Particular solutions in a convex triangle

The vertices are A(0, 0), B(7, 0) and C(3, 2), anticlockwise. Enclose the lowest eigenvalues of the continuum −∇² with hard walls.

Bounds are rounded outwards (lower ones down, upper ones up), and the relative error ε is rounded up.

In polar coordinates about a corner, with θ = 0 on the next side and continuous across the polygon, write [ν] = J_ν(2.11r) sin νθ. If ν is a multiple of 180°/angle, this vanishes on both adjacent sides. The sum u of the terms below solves −∇²u = 2.11²u exactly, and is fitted to be small on the walls. Every fit starts from an accurate finite-element estimate of the level.

corner | angle | terms | r, θ at (3.2, 0.8) | value there
A | 33.69° | none | 3.298, 14.0° | 0
B | 26.57° | none | 3.883, 14.7° | 0
C | 119.74° | 1.97[1.503] − 0.17[3.006] + 0.77[4.510] − 0.03[6.013] − 0.23[7.516] | 1.217, 65.8° | 1.001

side | u at its midpoint, corner by corner | proved bound on its size along the side
AB | 0.0105 | 0.020
BC | 0 | 7.9×10⁻¹⁴⁰
CA | 0 | 7.9×10⁻¹⁴⁰

On the disc of radius 0.8 about (3.2, 0.8), the angular mean of u is 1.001 J₀(2.11r), whose square integrates to 1.001²π×0.8²(J₀² + J₁²), with J₀ = 0.405 and J₁ = 0.577 at the rim. So ‖u‖ ≥ 1.00. Then ε = (wall maximum)√area/‖u‖ ≤ 0.020√7/1.00 ≤ 0.053, and Moler–Payne puts a level between 2.11²/(1 ± ε), in [4.22, 4.71]. It is λ₁, since finite elements prove λ₂ ≥ 7.54. Longer sums, with the wavenumber refitted, give:

terms | relative error ε | lower | upper | time
8 | 0.019 | 4.38 | 4.56 | 80 ms
16 | 9.1×10⁻⁵ | 4.46875 | 4.46958 | 0.1 s
24 | 3.8×10⁻⁷ | 4.4691647 | 4.4691682 | 0.2 s

With one corner left out and all 24 terms placed at the others, ε is 0.11 without C (ν = 1.503), 1.1×10⁻⁷ without B (ν = 6.776) and 4.6×10⁻⁸ without A (ν = 5.343).

Higher levels are enclosed in the same way, and numbered by finite-element bounds on their neighbours.

level | the one before ≤ | the next ≥ | ε, 24 terms | enclosure
2 | 4.47 | 10.4 | 1.3×10⁻⁶ | 7.614663 to 7.614684
3 | 7.62 | 13.6 | 3.5×10⁻⁶ | 10.563144 to 10.563219
4 | 10.6 | 14.6 | 5.9×10⁻⁶ | 13.84671 to 13.84688